Raising a lower bound with T1 and T2 operators, a few at a time: 6 electrons in 5 orbitals of the molecule CN1CO1 with its C1–N bond stretched to 2.70 Å

The molecule C₂H₅NO (SMILES CN1CO1, with its heavy atoms numbered from the left), with its C1–N bond stretched from 1.45 to 2.70 Å. Bond lengths in Å: N–C3 1.41; N–O 1.42. We keep 6 electrons in 5 localized RHF/6-31G* orbitals, and freeze the other 26. Filled in the mean field: 1 = σ(N–O), 2 = σ(N–C3), 3 = p(O). Empty: 4 = σ*(N–O), 5 = σ*(N–C3).

Let a_p and b_p remove an up and a down electron from orbital p, and E_pq = a_p†a_q + b_p†b_q. Then H = Σ h_pq E_pq + ½ Σ (pq|rs) (E_pq E_rs − δ_qr E_ps) is defined by these rounded integrals, with h_pq = h_qp and (pq|rs) = (qp|rs) = (rs|pq). Any others are set to zero. That can drop small repulsion integrals, apart from their mean field, which we add to h. With that and the rounding, this H is only a model of the active space. Energies are in millihartree.
h11 = −3792, h22 = −3199, h33 = −3106, h44 = −2803, h55 = −2186, h12 = −362, h13 = −15, h14 = 178, h15 = −87, h23 = 3, h24 = −149, h25 = −179, h34 = 3, h35 = −14, h45 = −8
(11|11) = 762, (11|22) = 487, (11|33) = 597, (11|44) = 683, (11|55) = 461, (22|22) = 748, (22|33) = 344, (22|44) = 508, (22|55) = 654, (33|33) = 742, (33|44) = 540, (33|55) = 339, (44|44) = 688, (44|55) = 484, (55|55) = 633
(12|12) = 24, (13|13) = 40, (14|14) = 195, (15|15) = 14, (23|23) = 2, (24|24) = 24, (25|25) = 167, (34|34) = 23, (45|45) = 21
(11|12) = 37, (11|13) = 3, (11|14) = −49, (11|15) = 35, (11|24) = 35, (11|25) = 67, (11|34) = −2, (11|35) = 4, (11|45) = 10, (22|12) = 36, (22|13) = 2, (22|14) = 99, (22|15) = −2, (22|24) = 30, (22|25) = 54, (22|34) = 3, (22|45) = 26, (33|12) = 21, (33|13) = 3, (33|14) = −166, (33|15) = 24, (33|24) = 25, (33|34) = −6, (33|35) = 5, (33|45) = −6, (44|12) = 22, (44|13) = 5, (44|14) = 13, (44|15) = 25, (44|24) = 26, (44|25) = 110, (44|35) = 3, (44|45) = 9, (55|12) = 28, (55|13) = 2, (55|14) = 85, (55|15) = −4, (55|24) = 21, (55|25) = 19, (55|34) = 3, (55|45) = 21
(12|15) = 10, (12|24) = 20, (12|25) = −9, (12|45) = 17, (13|23) = 2, (13|34) = −25, (13|35) = 2, (14|15) = −9, (14|24) = −2, (14|25) = 71, (14|34) = 4, (14|45) = 19, (15|24) = 14, (15|25) = 4, (15|45) = 11, (23|25) = −2, (24|25) = 2, (24|45) = 19, (25|34) = 2, (25|45) = 4, (34|35) = −2

E₀ is the lowest energy of this finite-basis H for 6 electrons with total spin 0. ⟨H⟩ is linear in the moments γ_pq = ⟨E_pq⟩ and Γ(pq|rs) = ⟨E_pq E_rs⟩ − δ_qr γ_ps, the spin-free one- and two-electron reduced density matrices (RDMs). As H is real, we can take the state to be real, with γ_pq = γ_qp and Γ(pq|rs) = Γ(rs|pq) = Γ(qp|sr). Minimizing ⟨H⟩ over all values of the moments that meet a chosen set of necessary conditions is a semidefinite program, and gives a lower bound (the variational 2-RDM method, or bootstrap).

Our operators are the excitations E_pq, the triplet excitations M_pq = √6 b_p†a_q, the singlet pairs S_pq = b_q a_p + b_p a_q, the triplet pairs T_pq = √6 a_q a_p, the hole pairs S† and T†, and c_p = √2 a_p and c†. The square roots only clear fractions. Averaging a state over all directions of its spin leaves γ and Γ unchanged, so we always do so, for trial states too. Then γ and Γ determine the averages of our operators' products, through ⟨a_p†a_q⟩ = γ_pq/2, ⟨a_p†b_r†b_s a_q⟩ = [2Γ(pq|rs) + Γ(ps|rq)]/6 and ⟨a_p†a_r†a_s a_q⟩ = [Γ(pq|rs) − Γ(ps|rq)]/6, and the same with a and b exchanged.

The N-representability conditions that we impose are:
- Sum rules, two for the number of electrons and one for the total spin: Σ γ_pp = 6, Σ_r Γ(pq|rr) = 5γ_pq and Σ_r Γ(pr|rq) = −γ_pq.
- The square O†O has ⟨O†O⟩ ≥ 0 for every real combination O of the operators in a chosen basis, so that their moment matrix ⟨A†B⟩ is positive semidefinite. It has a block for each type of operator, and the constant 1 counts as type E. Complete blocks give the P (S, T), Q (S†, T†) and G (E, M) conditions.

For a cubic operator O, the three-body terms cancel in the anticommutator {O†, O} = O†O + OO†, which we take as its square. So ⟨{O†, O}⟩ ≥ 0 is one more condition on the same moments (Erdahl). Cubic operators in the basis get blocks of their own, with entries ⟨{A†, B}⟩. The blocks Ec and Ma hold the products E_pq c_r (spin 1/2) and M_pq a_r (spin 3/2), and if complete they give the T2 condition. Sc and Ta hold S_pq c_r (spin 1/2) and T_pq a_r (spin 3/2), and give T1. Not all are independent, as S_pq c_r + S_qr c_p + S_rp c_q = 0. As in the T2′ condition, block Ec can also take linear operators L′ and L″, through ⟨(O + L′)†(O + L′) + (O + L″)(O + L″)†⟩ ≥ 0.

This H is small enough to diagonalize, so we do that first. To make a trial state, we take the main kets of the exact lowest state, and optimize and round their amplitudes. This trial state, which we don't normalize, gives an upper bound. In its kets, pq creates the singlet pair a_p†b_q† + a_q†b_p†, and pp creates a_p†b_p†.
ψ = 1000|11 22 33⟩ − 110|22 33 44⟩ − 91|11 33 55⟩ − 20|12 33 44⟩ − 19|14 25 33⟩ − 16|11 22 44⟩ − 16|11 33 44⟩ + 15|12 33 45⟩ + 12|22 33 45⟩ + 12|33 44 55⟩ − 10|12 33 55⟩ + 9|14 22 33⟩ + 7|11 33 45⟩ − 7|22 33 55⟩ − 5|11 25 33⟩ + 3|11 22 34⟩ + 3|13 22 44⟩ + 3|15 22 33⟩ + 3|25 33 44⟩ + 2|11 22 45⟩ + 2|11 25 44⟩ − |14 33 55⟩
Its energy is U ≈ −12407.109, and its correlation energy, counted from its first ket, is 45. The orbitals hold 1.97, 1.98, 2.00, 0.03 and 0.02 electrons. By the gap we mean U minus the lower bound, and by a gain or loss a rise or fall of the lower bound. We also use E₀ to judge our progress and decide when to stop.

We start with every linear and quadratic operator in the basis. The bound is then −12408.515.

At each step we look for single operators or small groups that would rule out the current minimizer, and shortlist them, mainly by cheap estimates that use ψ. We try each candidate by solving again, and keep the one that raises the bound most per operator. Those that we show or work through are picked afterwards: the winner, and a sample that favours large gains and violations. Choices are made before rounding, and ties or very near ties are broken arbitrarily. Gains, losses and computed bounds follow from the rounded gaps, so a very small gain or loss shows as zero. Moments, matrix entries, weights and other diagnostics are each rounded from unrounded values, so they can disagree in the last digits, or show as zero when small. Numbers are computed in floating point unless they are called proved. Proved bounds are rounded outwards, and the windows between them come from the printed numbers, as do percentages. By the minimizer we mean the optimal moments, taken near their analytic centre if they aren't unique.

The dual solution is a certificate: it writes ⟨H⟩ as the bound plus nonnegative terms, such as weighted squares. A term's slack is its value in ψ, so the slacks add up to the gap and show where the bound, or ψ, falls short. In a tight certificate, an operator's square can therefore have a large weight only if the operator nearly annihilates ψ. A certificate's split into squares isn't unique, so squares that we quote in different places can come from different splits.

Step 1. The gap is 1.406. We try 22 candidates, and show 7.
Slack in each block or other part of the certificate, leaving out any that rounds to zero: E 0.92, M 0.29, S 0.03, S† 0.11, T† 0.06.
Gains from some candidates: E15c2 → 0.001; E42c5 → 0.002; M12a5 and M54a5 → 0.063; M21a2 and M42a5 → 0.062; M41a4 and M52a4 → 0.112; S24c1 → 0.015; S24c5 → 0.031.
A larger group can help where its members can't. So when progress is slow, we may also add many of a block's operators at once, and repeatedly drop those that the certificate needs least. Of the groups along the way that are small enough for one step (never over 14) and keep over 15% of the gain that the pruning starts with, we take the one that gains most per operator. Blocks that are hardly violated or lack fewer than four operators are left out. A dash means that the operators added gain too little to be worth pruning, or that pruning left no such group. In block Ec the pruning starts from only 64 of the missing operators.
block | lowest eigenvalue if complete | missing operators | gain from all | group left by pruning | its gain | per operator
Ec | −0.012 | 135 | 1.379 | E11c1, E12c1, E12c2, E14c4, E14c5, E22c2, E25c4, E25c5, E33c1, E41c4, E42c5, E45c2, E51c4, E54c2 | 0.590 | 0.042
Ma | −0.011 | 50 | 1.265 | M11a4, M12a4, M12a5, M21a5, M41a2 | 0.595 | 0.119
Sc | −0.013 | 50 | 1.170 | S11c4, S11c5, S12c4, S15c2, S22c4, S22c5, S33c4, S44c5, S55c4 | 0.509 | 0.057
We keep M11a4, M12a4, M12a5, M21a5 and M41a2.

In tables, O combines the new operators, and perhaps some already in the basis, so that its square has a negative average at the minimizer.

Step 2, showing only what we keep:
step | gap | add | O | ⟨{O†, O}⟩ | in ψ | gain
2 | 0.811 | M44a5 | M44a5 − 0.2 M12a4 | −0.0035 | 0.00076 | 0.138

If a square averages to −v at the minimizer, forcing it up to zero should raise the bound by about kv²/2, where k is its stiffness. A new operator often gains more than that, since it allows other squares too. One extra solve gives the stiffness of every square: 1/k = gᵀ(∇²Φ)⁻¹g, where g is the gradient of that average with respect to the independent moments, and Φ = −μ Σ log det is the interior-point solver's barrier, summed over the blocks and scalar inequalities, at the central path's point with μ = gap/200.

Step 3. The gap is 0.673. We try 48 candidates, and show 10.
(a) The minimizer has Γ(45|54) = −0.0006 (0.0014 in ψ; coefficient 21 in ⟨H⟩, counting every term with this moment) and Γ(12|54) = −0.0225 (−0.0201 in ψ; coefficient 34 in ⟨H⟩). For A = S45c2 and B = S55c1,
⟨{A†, A}⟩ = 4 − 2γ22 − 2γ44 − 2γ55 + Γ(22|44) + Γ(22|55) + 2Γ(44|55) + 2Γ(45|54) = 0.0103
⟨{A†, B}⟩ = 2Γ(12|54) = −0.0449, ⟨{B†, B}⟩ = 8 − 4γ11 − 8γ55 + 4Γ(11|55) + 4Γ(55|55) = 0.160
So O = A + 0.3B has ⟨{O†, O}⟩ = −0.0022, against 0.0015 in ψ.
Adding S45c2 and S55c1 would give the enlarged matrix the lowest eigenvalue −0.0022, whose eigenvector's square has stiffness 10000, which suggests a gain of 0.024. They gain 0.023, though neither helps alone.
(b) The minimizer has Γ(12|54) = −0.0225 (−0.0201 in ψ; coefficient 34 in ⟨H⟩) and Γ(24|42) = −0.0281 (−0.0287 in ψ; coefficient 24 in ⟨H⟩). For A = M22a4, B = M21a5 and C = M41a2,
⟨{A†, A}⟩ = 3γ22 − 3Γ(22|22) − Γ(22|44) − 2Γ(24|42) = 0.0165
⟨{A†, B}⟩ = Γ(12|54) − Γ(14|52) = −0.0446, ⟨{B†, B}⟩ = 3γ22 − 2Γ(11|22) + Γ(11|55) − Γ(12|21) − Γ(15|51) − 2Γ(22|55) − Γ(25|52) = 0.118
⟨{A†, C}⟩ = 3Γ(14|24) = 0.113, ⟨{B†, C}⟩ = −3Γ(24|25) = −0.05, ⟨{C†, C}⟩ = 3γ44 + Γ(11|22) − 2Γ(11|44) − Γ(12|21) − Γ(14|41) − 2Γ(22|44) − Γ(24|42) = 5.85
So O = A + 0.4B − 0.02C has ⟨{O†, O}⟩ = −0.0017, against 0.0014 in ψ.
Adding M22a4 would give eigenvalue −0.0025 and stiffness 6300, so we expect 0.020. It gains 0.032.
(c) The minimizer has γ12 = 0.0092 (0.0087 in ψ; coefficient −724 in ⟨H⟩) and Γ(12|54) = −0.0225 (−0.0201 in ψ; coefficient 34 in ⟨H⟩). For A = M22a5, B = M12a5 and C = M12a4,
⟨{A†, A}⟩ = 3γ22 − 3Γ(22|22) − Γ(22|55) − 2Γ(25|52) = 0.0052
⟨{A†, B}⟩ = 3γ12 − 3Γ(12|22) − 2Γ(12|55) − Γ(15|52) = 0.0017, ⟨{B†, B}⟩ = 3γ11 − 2Γ(11|22) − 2Γ(11|55) − Γ(12|21) − Γ(15|51) + Γ(22|55) − Γ(25|52) = 0.0026
⟨{A†, C}⟩ = −2Γ(12|54) − Γ(14|52) = 0.0228, ⟨{B†, C}⟩ = −2Γ(11|45) − Γ(14|51) + Γ(22|45) − Γ(24|52) = −0.0041, ⟨{C†, C}⟩ = 3γ11 − 2Γ(11|22) − 2Γ(11|44) − Γ(12|21) − Γ(14|41) + Γ(22|44) − Γ(24|42) = 0.117
So O = A − 0.7B − 0.2C has ⟨{O†, O}⟩ = −0.0015, against 0.0016 in ψ.
Adding M22a5 would give eigenvalue −0.0016 and stiffness 31000, so we expect 0.040. It gains 0.069.
Gains from other candidates: M11a5 → 0.066; M11a5 and M51a4 → 0.093; M13a4 → 0.021; M33a4 → 0.014; M41a5 → 0.008; M52a5 → 0.059; M54a5 → 0.009.
We keep M22a5, which takes two electrons from σ(N–C3) and σ*(N–C3) and puts one into σ(N–C3).

Step 4. The gap is 0.604. We try 48 candidates, and show 9.
Terms with most slack, taking at most one from each block: the square of E25 + 0.71 E14 + 0.22 E22 − 0.67 + … with weight 367 has 0.18.
The minimizer has Γ(15|51) = −0.0205 (−0.0198 in ψ; coefficient 14 in ⟨H⟩) and Γ(44|55) = 0.0069 (0.0044 in ψ). For A = M11a4, B = M54a5 and C = M41a2,
⟨{A†, A}⟩ = 3γ11 − 3Γ(11|11) − Γ(11|44) − 2Γ(14|41) = 0.0065
⟨{A†, B}⟩ = Γ(11|55) + 2Γ(15|51) = −0.00457, ⟨{B†, B}⟩ = 3γ55 − Γ(44|55) − 2Γ(45|54) − 3Γ(55|55) = 0.0037
⟨{A†, C}⟩ = −3Γ(14|24) = −0.117, ⟨{B†, C}⟩ = 0, ⟨{C†, C}⟩ = 3γ44 + Γ(11|22) − 2Γ(11|44) − Γ(12|21) − Γ(14|41) − 2Γ(22|44) − Γ(24|42) = 5.85
So O = A + B + 0.02C has ⟨{O†, O}⟩ = −0.0013, against 0.0013 in ψ.
Adding M54a5 would give eigenvalue −0.0011 and stiffness 9700, so we expect 0.006. It gains 0.007.
Other candidates:
add | lowest eigenvector of the enlarged matrix | eigenvalue −v | eigenvector's square in ψ | k | kv²/2 | gain
M14a5 | 0.9 M44a5 + 0.2 M11a4 − 0.2 M12a4 − 0.01 M14a5 + … | −0.00064 | 0.000090 | 160000 | 0.033 | 0.032
M22a4 | 0.7 M22a4 + 0.5 M12a5 + 0.3 M11a4 + 0.3 M21a5 + … | −0.00067 | 0.00029 | 15000 | 0.003 | 0.007
M41a4 | 0.9 M11a4 − 0.3 M22a5 − 0.2 M21a5 + 0.2 M41a4 + … | −0.00011 | 0.00026 | 290000 | 0.002 | 0.006
M41a5 | 0.9 M44a5 + 0.2 M11a4 − 0.2 M12a4 − 0.06 M41a5 + … | −0.00049 | 0.00024 | 180000 | 0.022 | 0.025
M51a2 | 0.8 M22a5 + 0.4 M12a5 + 0.2 M21a5 − 0.03 M51a2 + … | −0.0012 | 0.00015 | 35000 | 0.025 | 0.028
M51a4 | 0.8 M44a5 + 0.4 M51a4 − 0.3 M11a4 − 0.2 M12a4 + … | −0.0015 | 0.0011 | 11000 | 0.012 | 0.026
M52a5 | 0.7 M44a5 − 0.5 M12a5 − 0.5 M52a5 − 0.1 M12a4 + … | −0.0017 | 0.00060 | 21000 | 0.030 | 0.062
S15c2, S44c5 | S15c2 + 0.01 S44c5 | −0.00066 | 0.00043 | 21000 | 0.005 | 0.005
We keep M52a5, which takes two electrons from σ(N–C3) and σ*(N–C3) and puts one into σ*(N–C3).

Step 5. The gap is 0.542. We try 48 candidates, and show 11.
(a) The minimizer has Γ(44|55) = 0.0068 (0.0044 in ψ) and Γ(55|55) = 0.0173 (0.0169 in ψ). For A = M54a5, B = M21a5, C = M22a4 and D = M52a4,
⟨{A†, A}⟩ = 3γ55 − Γ(44|55) − 2Γ(45|54) − 3Γ(55|55) = 0.00373
⟨{A†, B}⟩ = −Γ(12|54) − 2Γ(14|52) = −0.0218, ⟨{B†, B}⟩ = 3γ22 − 2Γ(11|22) + Γ(11|55) − Γ(12|21) − Γ(15|51) − 2Γ(22|55) − Γ(25|52) = 0.120
⟨{A†, C}⟩ = Γ(22|55) + 2Γ(25|52) = 0.0079, ⟨{B†, C}⟩ = Γ(12|54) − Γ(14|52) = −0.0440, ⟨{C†, C}⟩ = 3γ22 − 3Γ(22|22) − Γ(22|44) − 2Γ(24|42) = 0.018
⟨{A†, D}⟩ = Γ(24|45) − Γ(25|44) + 3Γ(25|55) = 0.0091, ⟨{B†, D}⟩ = 0, ⟨{C†, D}⟩ = 3γ25 − 3Γ(22|25) − Γ(24|45) − 2Γ(25|44) = 0.009, ⟨{D†, D}⟩ = 3γ55 + Γ(22|44) − 2Γ(22|55) − Γ(24|42) − Γ(25|52) − 2Γ(44|55) − Γ(45|54) = 0.122
So O = A + 0.3B + 0.3C − 0.1D has ⟨{O†, O}⟩ = −0.0013, against 0.00052 in ψ.
Adding M22a4, M52a4 and M54a5 would give eigenvalue −0.0024 and stiffness 8600, so we expect 0.025. They gain 0.112, and separately they gain 0.011, 0.002 and 0.015.
(b) The minimizer has Γ(15|51) = −0.0205 (−0.0198 in ψ; coefficient 14 in ⟨H⟩) and Γ(44|55) = 0.0068 (0.0044 in ψ). For A = M11a4, B = M54a5 and C = M41a2,
⟨{A†, A}⟩ = 3γ11 − 3Γ(11|11) − Γ(11|44) − 2Γ(14|41) = 0.0065
⟨{A†, B}⟩ = Γ(11|55) + 2Γ(15|51) = −0.00447, ⟨{B†, B}⟩ = 3γ55 − Γ(44|55) − 2Γ(45|54) − 3Γ(55|55) = 0.0037
⟨{A†, C}⟩ = −3Γ(14|24) = −0.117, ⟨{B†, C}⟩ = 0, ⟨{C†, C}⟩ = 3γ44 + Γ(11|22) − 2Γ(11|44) − Γ(12|21) − Γ(14|41) − 2Γ(22|44) − Γ(24|42) = 5.85
So O = A + B + 0.02C has ⟨{O†, O}⟩ = −0.0011, against 0.0013 in ψ.
Adding M54a5 would give eigenvalue −0.0014 and stiffness 12000, so we expect 0.012. It gains 0.015.
Gains from other candidates: M11a2 → 0.016; M13a4 → 0.028; M14a5 → 0.012; M21a2 → 0.003; M21a2, M22a4 and M54a5 → 0.085; M31a3 → 0.030; M33a4 → 0.026; M51a4 → 0.008; S15c2 and S44c5 → 0.004.
We keep M22a4, M52a4 and M54a5. Since M52a4 takes an electron from the nearly empty σ*(N–O), and its adjoint takes an electron from the nearly empty σ*(N–C3), both nearly annihilate ψ, and its square averages to only 0.12 there. The new certificate has M52a4 in the square of M22a4 + 0.91 M54a5 + 0.55 M21a5 − 0.13 M52a4 + …, with weight 47, and its cross terms with M52a4 supply 38 of the coefficient 108 of Γ(22|25) in ⟨H⟩.

Step 6. The gap is 0.430. We try 43 candidates.
Terms with most slack: the square of E14 + 0.36 E25 + 0.33 E22 − 0.81 + … with weight 428 has 0.14; the square of S11† + 0.85 S12† − 0.39 S22† − 0.23 S33† + … with weight 69 has 0.029.
As a check, we then solve for each operator not yet in block Ma, with these gains: M11a2 → 0.006; M11a3 → 0.002; M11a5 → 0.022; M12a3 → 0.000; M13a4 → 0.020; M13a5 → 0.005; M14a5 → 0.008; M21a2 → 0.026; M21a3 → 0.000; M21a4 → 0.009; M22a3 → 0.000; M23a4 → 0.008; M23a5 → 0.004; M24a5 → 0.010; M31a2 → 0.006; M31a3 → 0.011; M31a4 → 0.006; M31a5 → 0.008; M32a3 → 0.006; M32a4 → 0.002; M32a5 → 0.005; M33a4 → 0.000; M33a5 → 0.022; M34a5 → 0.014; M41a3 → 0.021; M41a4 → 0.006; M41a5 → 0.009; M42a3 → 0.005; M42a4 → 0.010; M42a5 → 0.023; M43a4 → 0.001; M43a5 → 0.001; M51a2 → 0.016; M51a3 → 0.002; M51a4 → 0.017; M51a5 → 0.010; M52a3 → 0.003; M53a4 → 0.000; M53a5 → 0.000.
The best of these is also the best of our candidates. We keep M21a2, which takes two electrons from σ(N–O) and σ(N–C3) and puts one into σ(N–C3).

Step 7. The gap is 0.404. We try 41 candidates, and show 12.
The minimizer has Γ(24|54) = −0.0003 (0.0003 in ψ; coefficient 38 in ⟨H⟩) and Γ(44|55) = 0.0054 (0.0044 in ψ). For A = M54a5, B = M42a5, C = M21a5 and D = M52a4,
⟨{A†, A}⟩ = 3γ55 − Γ(44|55) − 2Γ(45|54) − 3Γ(55|55) = 0.00454
⟨{A†, B}⟩ = −3Γ(24|54) = 0.00083, ⟨{B†, B}⟩ = 3γ44 − 2Γ(22|44) + Γ(22|55) − Γ(24|42) − Γ(25|52) − 2Γ(44|55) − Γ(45|54) = 0.0047
⟨{A†, C}⟩ = −Γ(12|54) − 2Γ(14|52) = −0.0216, ⟨{B†, C}⟩ = −3Γ(12|42) = −0.0003, ⟨{C†, C}⟩ = 3γ22 − 2Γ(11|22) + Γ(11|55) − Γ(12|21) − Γ(15|51) − 2Γ(22|55) − Γ(25|52) = 0.123
⟨{A†, D}⟩ = Γ(24|45) − Γ(25|44) + 3Γ(25|55) = 0.0083, ⟨{B†, D}⟩ = −3Γ(45|45) = −0.0146, ⟨{C†, D}⟩ = 0, ⟨{D†, D}⟩ = 3γ55 + Γ(22|44) − 2Γ(22|55) − Γ(24|42) − Γ(25|52) − 2Γ(44|55) − Γ(45|54) = 0.125
So O = A − 0.5B + 0.2C − 0.1D has ⟨{O†, O}⟩ = −0.00065, against 0.0013 in ψ.
Adding M42a5 would give eigenvalue −0.0016 and stiffness 7100, so we expect 0.009. It gains 0.025.
Gains from other candidates: M11a2 → 0.008; M11a5 → 0.025; M13a4 → 0.020; M13a5 → 0.005; M14a5, M24a5 and M42a5 → 0.070; M21a4 → 0.010; M22a3 → 0.001; M23a4 → 0.008; M31a4 → 0.007; M33a5 → 0.025; M51a4 → 0.024.
We keep M42a5, which takes two electrons from σ(N–C3) and σ*(N–C3) and puts one into σ*(N–O). Since M42a5 takes an electron from the nearly empty σ*(N–C3), and its adjoint puts an electron into the nearly full σ(N–C3), both nearly annihilate ψ, and its square averages to only 0.0048 there. The new certificate has M42a5 in the square of M12a5 − 0.45 M22a5 − 0.44 M44a5 − 0.21 M42a5 + …, with weight 76, and its cross terms with M42a5 supply 64 of the coefficient 198 of Γ(14|22) in ⟨H⟩.

Step 8. The gap is 0.379. We try 41 candidates, and show 12.
Slack by part: E 0.192, M 0.035, S 0.008, S† 0.055, T† 0.025, Ma 0.064.
(a) The minimizer has Γ(44|44) = 0.0274 (0.0265 in ψ) and Γ(44|55) = 0.0053 (0.0044 in ψ). For A = M44a5, B = M12a4 and C = M41a5,
⟨{A†, A}⟩ = 3γ44 − 3Γ(44|44) − Γ(44|55) − 2Γ(45|54) = 0.00429
⟨{A†, B}⟩ = Γ(12|54) + 2Γ(14|52) = 0.02151, ⟨{B†, B}⟩ = 3γ11 − 2Γ(11|22) − 2Γ(11|44) − Γ(12|21) − Γ(14|41) + Γ(22|44) − Γ(24|42) = 0.1223
⟨{A†, C}⟩ = −3Γ(14|44) + Γ(14|55) − Γ(15|54) = 0.00863, ⟨{B†, C}⟩ = 0, ⟨{C†, C}⟩ = 3γ44 − 2Γ(11|44) + Γ(11|55) − Γ(14|41) − Γ(15|51) − 2Γ(44|55) − Γ(45|54) = 0.124
So O = A − 0.18B − 0.07C has ⟨{O†, O}⟩ = −0.000092, against 0.00030 in ψ.
Adding M41a5 would give eigenvalue −0.00069 and stiffness 41000, so we expect 0.010. It gains 0.014.
(b) For A = M11a2, B = M12a5, C = M41a5 and D = M41a2,
⟨{A†, A}⟩ = 3γ11 − 3Γ(11|11) − Γ(11|22) − 2Γ(12|21) = 0.00420
⟨{A†, B}⟩ = 3Γ(11|15) + Γ(12|25) − Γ(15|22) = −0.00001, ⟨{B†, B}⟩ = 3γ11 − 2Γ(11|22) − 2Γ(11|55) − Γ(12|21) − Γ(15|51) + Γ(22|55) − Γ(25|52) = 0.0027
⟨{A†, C}⟩ = −Γ(12|54) − 2Γ(14|52) = −0.02151, ⟨{B†, C}⟩ = −3Γ(12|14) = −0.0010, ⟨{C†, C}⟩ = 3γ44 − 2Γ(11|44) + Γ(11|55) − Γ(14|41) − Γ(15|51) − 2Γ(44|55) − Γ(45|54) = 0.1240
⟨{A†, D}⟩ = 3γ14 − 3Γ(11|14) − Γ(12|24) − 2Γ(14|22) = −0.0565, ⟨{B†, D}⟩ = 3Γ(14|15) = 0.072, ⟨{C†, D}⟩ = Γ(11|25) − Γ(12|51) − Γ(24|45) − 2Γ(25|44) = −0.034, ⟨{D†, D}⟩ = 3γ44 + Γ(11|22) − 2Γ(11|44) − Γ(12|21) − Γ(14|41) − 2Γ(22|44) − Γ(24|42) = 5.84
So O = A − 0.3B + 0.2C + 0.014D has ⟨{O†, O}⟩ = −0.00031, against 0.00037 in ψ.
Adding M11a2 and M41a5 would give eigenvalue −0.0011 and stiffness 26000, so we expect 0.016. They gain 0.064, and separately they gain 0.018 and 0.014.
Gains from other candidates: M11a2 → 0.018; M11a2, M41a5 and M42a4 → 0.092; M11a5 → 0.021; M13a4 → 0.023; M23a4 → 0.008; M24a5 → 0.023; M32a3 → 0.006; M33a5 → 0.021; M34a5 → 0.010; M41a5 and M42a4 → 0.025.
We keep M11a2 and M41a5. The new certificate has M41a5 in the square of M11a2 − 0.33 M52a5 + 0.3 M21a2 + 0.23 M41a5 − 0.12 M21a5 + …, with weight 114, and its cross terms with M41a5 supply 13 of the coefficient 70 of Γ(11|24) in ⟨H⟩.

Step 9. The gap is 0.315. We try 40 candidates, and show 9.
Terms with most slack: the square of E14 + 0.77 E25 + 0.24 E22 − 0.86 + … with weight 268 has 0.11; the square of S12† + 0.68 S11† − 0.29 S22† − 0.06 S33† + … with weight 135 has 0.040.
add | eigenvector | −v | in ψ | k | kv²/2 | gain
M12a3 | 0.9 M11a2 − 0.2 M21a2 + 0.2 M41a5 − 0.07 M12a3 + … | −0.00034 | 0.00019 | 280000 | 0.016 | 0.031
M13a4 | 0.9 M11a4 + 0.3 M54a5 + 0.1 M12a4 + 0.06 M13a4 + … | −0.00024 | 0.00017 | 550000 | 0.016 | 0.026
M22a3 | 0.9 M11a2 − 0.3 M21a2 + 0.2 M22a5 + 0.1 M22a3 + … | −0.00012 | 0.00019 | 310000 | 0.002 | 0.006
M24a5 | 0.6 M52a5 + 0.4 M22a4 + 0.3 M11a2 + 0.014 M24a5 + … | −0.00047 | 0.000055 | 190000 | 0.021 | 0.026
M31a4 | 0.8 M11a2 − 0.4 M11a4 − 0.3 M12a5 + 0.2 M31a4 + … | −0.00016 | 0.00019 | 37000 | <0.001 | 0.004
M32a3 | 0.8 M11a2 − 0.4 M32a3 + 0.3 M22a5 + 0.2 M42a5 + … | −0.00017 | 0.000042 | 1000000 | 0.014 | 0.028
M34a5 | 0.8 M44a5 − 0.4 M54a5 − 0.3 M52a5 − 0.008 M34a5 + … | −0.00031 | 0.00038 | 230000 | 0.011 | 0.021
M51a2 | 0.8 M22a5 + 0.3 M52a5 − 0.2 M21a2 − 0.021 M51a2 + … | −0.00046 | 0.00011 | 170000 | 0.018 | 0.032
M53a5 | 0.7 M12a5 − 0.4 M21a2 + 0.3 M52a5 + 0.05 M53a5 + … | −0.000031 | 0.00011 | 380000 | <0.001 | 0.001
We keep M51a2, which takes two electrons from σ(N–O) and σ(N–C3) and puts one into σ*(N–C3). To see why M22a4 and M51a2 go together, note that M22a4|14 25 33⟩ = M51a2|11 22 33⟩ and M22a4|12 33 45⟩ = −M51a2|11 22 33⟩. In ψ, |14 25 33⟩, |12 33 45⟩ and |11 22 33⟩ have amplitudes −19, 15 and 1000, so they cancel in M22a4 + 0.034 M51a2. Its square averages to 0.010 in ψ, against 0.017 for M22a4 alone.

Step 10. The gap is 0.283. We try 39 candidates, and show 10.
add | eigenvector | −v | in ψ | k | kv²/2 | gain
M11a5 | 0.6 M11a5 + 0.3 M12a4 − 0.3 M44a5 − 0.3 M22a5 + … | −0.00035 | 0.000085 | 390000 | 0.024 | 0.031
M12a3 | 0.9 M11a2 + 0.2 M41a5 + 0.2 M22a5 − 0.07 M12a3 + … | −0.00035 | 0.00018 | 300000 | 0.018 | 0.039
M23a4 | 0.7 M11a4 + 0.5 M54a5 − 0.3 M44a5 − 0.08 M23a4 + … | −0.000069 | 0.00018 | 800000 | 0.002 | 0.004
M24a5 | 0.5 M52a5 + 0.5 M22a4 + 0.3 M54a5 + 0.015 M24a5 + … | −0.00050 | 0.000062 | 140000 | 0.018 | 0.024
M31a2 | 0.7 M44a5 − 0.5 M11a2 − 0.3 M54a5 + 0.2 M31a2 + … | −0.00018 | 0.00022 | 310000 | 0.005 | 0.011
M31a4 | 0.7 M11a2 − 0.4 M11a4 − 0.3 M12a5 + 0.2 M31a4 + … | −0.00019 | 0.00019 | 29000 | 0.001 | 0.003
M32a4 | 0.6 M22a5 + 0.5 M11a4 − 0.4 M12a5 − 0.019 M32a4 + … | −0.000019 | 0.000056 | 2000000 | <0.001 | 0.001
M33a5 | 0.6 M44a5 + 0.4 M22a5 + 0.4 M33a5 − 0.3 M54a5 + … | −0.00015 | 0.000071 | 1800000 | 0.020 | 0.031
M41a3 | 0.9 M11a4 − 0.3 M44a5 + 0.2 M54a5 − 0.008 M41a3 + … | −0.00028 | 0.00017 | 590000 | 0.023 | 0.032
M41a4 | 0.4 M41a4 + 0.4 M44a5 + 0.4 M54a5 − 0.4 M11a4 + … | −0.00014 | 0.000038 | 340000 | 0.003 | 0.011
We keep M12a3, which takes two electrons from σ(N–C3) and p(O) and puts one into σ(N–O).

Step 11. The gap is 0.244. We try 36 candidates.
As a check, we then solve for each operator not yet in block Ma, with these gains: M11a3 → 0.002; M11a5 → 0.024; M13a4 → 0.013; M13a5 → 0.001; M14a5 → 0.004; M21a3 → 0.001; M21a4 → 0.005; M22a3 → 0.001; M23a4 → 0.002; M23a5 → 0.002; M24a5 → 0.014; M31a2 → 0.009; M31a3 → 0.011; M31a4 → 0.003; M31a5 → 0.003; M32a3 → 0.007; M32a4 → 0.001; M32a5 → 0.001; M33a4 → 0.000; M33a5 → 0.024; M34a5 → 0.013; M41a3 → 0.013; M41a4 → 0.007; M42a3 → 0.001; M42a4 → 0.007; M43a4 → 0.000; M43a5 → 0.000; M51a3 → 0.000; M51a4 → 0.004; M51a5 → 0.003; M52a3 → 0.002; M53a4 → 0.000; M53a5 → 0.001.
The best of these is also the best of our candidates. We keep M11a5, which takes two electrons from σ(N–O) and σ*(N–C3) and puts one into σ(N–O).

Step 12. The gap is 0.220. We try 35 candidates, and show 12.
Terms with most slack: the square of E25 + 0.64 E14 + 0.27 E22 − 0.89 + … with weight 293 has 0.09; the square of S12† + 0.68 S22† + 0.2 S11† + 0.09 S33† + … with weight 158 has 0.029.
The minimizer has Γ(22|44) = 0.0552 (0.0542 in ψ). For A = M21a4, B = M22a4, C = M41a2 and D = M51a2,
⟨{A†, A}⟩ = 3γ22 − 2Γ(11|22) + Γ(11|44) − Γ(12|21) − Γ(14|41) − 2Γ(22|44) − Γ(24|42) = 0.00287
⟨{A†, B}⟩ = −3Γ(12|22) + Γ(12|44) − Γ(14|42) = 0.00011, ⟨{B†, B}⟩ = 3γ22 − 3Γ(22|22) − Γ(22|44) − 2Γ(24|42) = 0.01743
⟨{A†, C}⟩ = −3Γ(24|24) = 0.0935, ⟨{B†, C}⟩ = 3Γ(14|24) = 0.1188, ⟨{C†, C}⟩ = 3γ44 + Γ(11|22) − 2Γ(11|44) − Γ(12|21) − Γ(14|41) − 2Γ(22|44) − Γ(24|42) = 5.85
⟨{A†, D}⟩ = −3Γ(24|25) = −0.0394, ⟨{B†, D}⟩ = 2Γ(14|25) + Γ(15|24) = −0.2059, ⟨{C†, D}⟩ = 3γ45 − 2Γ(11|45) − Γ(14|51) − 2Γ(22|45) − Γ(24|52) = 0.00, ⟨{D†, D}⟩ = 3γ55 + Γ(11|22) − 2Γ(11|55) − Γ(12|21) − Γ(15|51) − 2Γ(22|55) − Γ(25|52) = 5.85
So O = A + 0.4B − 0.024C + 0.02D has ⟨{O†, O}⟩ = −0.00018, against 0.00010 in ψ.
Adding M21a4 would give eigenvalue −0.00034 and stiffness 80000, so we expect 0.005. It gains 0.012.
Gains from other candidates: M13a4 → 0.010; M14a5 → 0.011; M24a5 → 0.012; M31a3 → 0.006; M31a4 and M32a5 → 0.004; M32a4 → 0.001; M34a5 → 0.005; M42a4 → 0.004; M51a4 → 0.004; M51a5 → 0.003; M52a3 → 0.002.
We keep M21a4, which takes two electrons from σ(N–O) and σ*(N–O) and puts one into σ(N–C3).

Steps 13 to 20, showing only what we keep:
step | gap | add | O | ⟨{O†, O}⟩ | in ψ | gain
13 | 0.208 | M14a5 | M42a5 + 0.7 M21a2 + 0.7 M52a5 − 0.22 M41a5 + 0.2 M54a5 + 0.034 M14a5 | −0.00010 | 0.00012 | 0.011
14 | 0.197 | M24a5 | M42a5 − 0.6 M52a5 + 0.03 M14a5 − 0.02 M24a5 + 0.003 M41a2 | −0.00011 | 0.000046 | 0.015
15 | 0.182 | M31a5 | (no short one found with round coefficients and a sizeable violation) | – | – | 0.009
16 | 0.173 | M51a4 | M44a5 + 0.4 M51a4 + 0.4 M52a5 − 0.21 M12a4 − 0.2 M21a4 − 0.013 M14a5 | −0.000046 | 0.00041 | 0.005
17 | 0.168 | M31a2 | (no short one found with round coefficients and a sizeable violation) | – | – | 0.004
18 | 0.164 | M41a4 | (no short one found with round coefficients and a sizeable violation) | – | – | 0.003
19 | 0.161 | M32a3 | (no short one found with round coefficients and a sizeable violation) | – | – | 0.003
20 | 0.158 | M32a4 | (no short one found with round coefficients and a sizeable violation) | – | – | 0.002

At steps 16 and 19 we also tried adding many operators at once and pruning them, but got no better small group. With 27 operators added, the bound is −12407.265 and the gap is 0.156. We stop here, after trying two more steps and undoing them, because they gain little per operator. The first one's best candidate, M23a5, would gain only 0.002. Adding many operators at once and pruning them gives no better small group.

To judge what completing one block would gain, we can add up kv²/2 over the negative eigenvectors that it would have at the last minimizer:
block | lowest eigenvalue | Σ kv²/2 | gain
Ec | −0.0020 | 0.11 | 0.129
Ma | −0.00054 | 0.007 | 0.015
Sc | −0.00052 | 0.002 | 0.007
Ta | 0 | 0 | 0.000
Completing every cubic block would leave a gap of 0.027.

To see which of the first 18 choices still matter, we take each out of the final basis in turn:
operators | gain when added | loss if removed now
M11a4, M12a4, M12a5, M21a5, M41a2 | 0.595 | 0.235
M44a5 | 0.138 | 0.002
M22a5 | 0.069 | 0.005
M52a5 | 0.062 | 0.010
M22a4, M52a4, M54a5 | 0.112 | 0.048
M21a2 | 0.026 | 0.005
M42a5 | 0.025 | 0.016
M11a2, M41a5 | 0.064 | 0.013
M51a2 | 0.032 | 0.030
M12a3 | 0.039 | 0.007
M11a5 | 0.024 | 0.020
M21a4 | 0.012 | 0.004
M14a5 | 0.011 | 0.009
M24a5 | 0.015 | 0.013
M31a5 | 0.009 | 0.007
M51a4 | 0.005 | 0.004
M31a2 | 0.004 | 0.006
M41a4 | 0.003 | 0.003

Call an orbital full if it holds over 1.5 electrons in ψ, empty if under 0.5, and otherwise half-full. This is what the bound loses when a whole class of operators is taken out of the basis, leaving aside the constant and any linear operators:
block | takes electrons from | puts them into | operators | loss
Ma | full, full | full | 5 | 0.022
Ma | empty, full | full | 10 | 0.278
Ma | empty, empty | full | 2 | 0.027
Ma | full, full | empty | 2 | 0.083
Ma | empty, full | empty | 6 | 0.188
Ma | empty, empty | empty | 2 | 0.012

The sum-of-squares certificate for the conditions that we chose, rounded to rational numbers and verified in exact arithmetic, proves E₀ ≥ −12407.265. These are some of its main squares:
weight | operator | slack
318 | S11† + 0.14 S12† + 0.11 S44† + 0.08 S22† + … | 0.011
252 | E25 + 0.69 E14 + 0.26 E15 − 0.83 + … | 0.080
163 | M11a5 + 0.63 M22a4 + 0.3 M12a4 + 0.23 M12a5 + … | 0.007
91 | M22a5 + 0.32 M12a5 + 0.26 M11a4 − 0.24 M41a4 + … | 0.001
70 | M12a5 − 0.61 M42a5 − 0.44 M54a5 + 0.32 M52a5 + … | 0.005
37 | M42a5 − 0.75 M54a5 − 0.75 M11a4 + 0.36 M41a4 + … | 0.002
Note that S11†|22 33 44⟩ = S44†|11 22 33⟩. These kets have amplitudes −110 and 1000 in ψ, so they cancel in S11† + 0.11 S44†. Its square averages to 0.0014 in ψ, against 0.049 for S11† alone.

With the trial state, we have proved −12407.265 ≤ E₀ ≤ −12407.109, a window of 0.156, or 0.35% of ψ's correlation energy. Our earlier diagonalization gave E₀ ≈ −12407.135, so the lower bound is off by 0.130 and the upper by 0.026.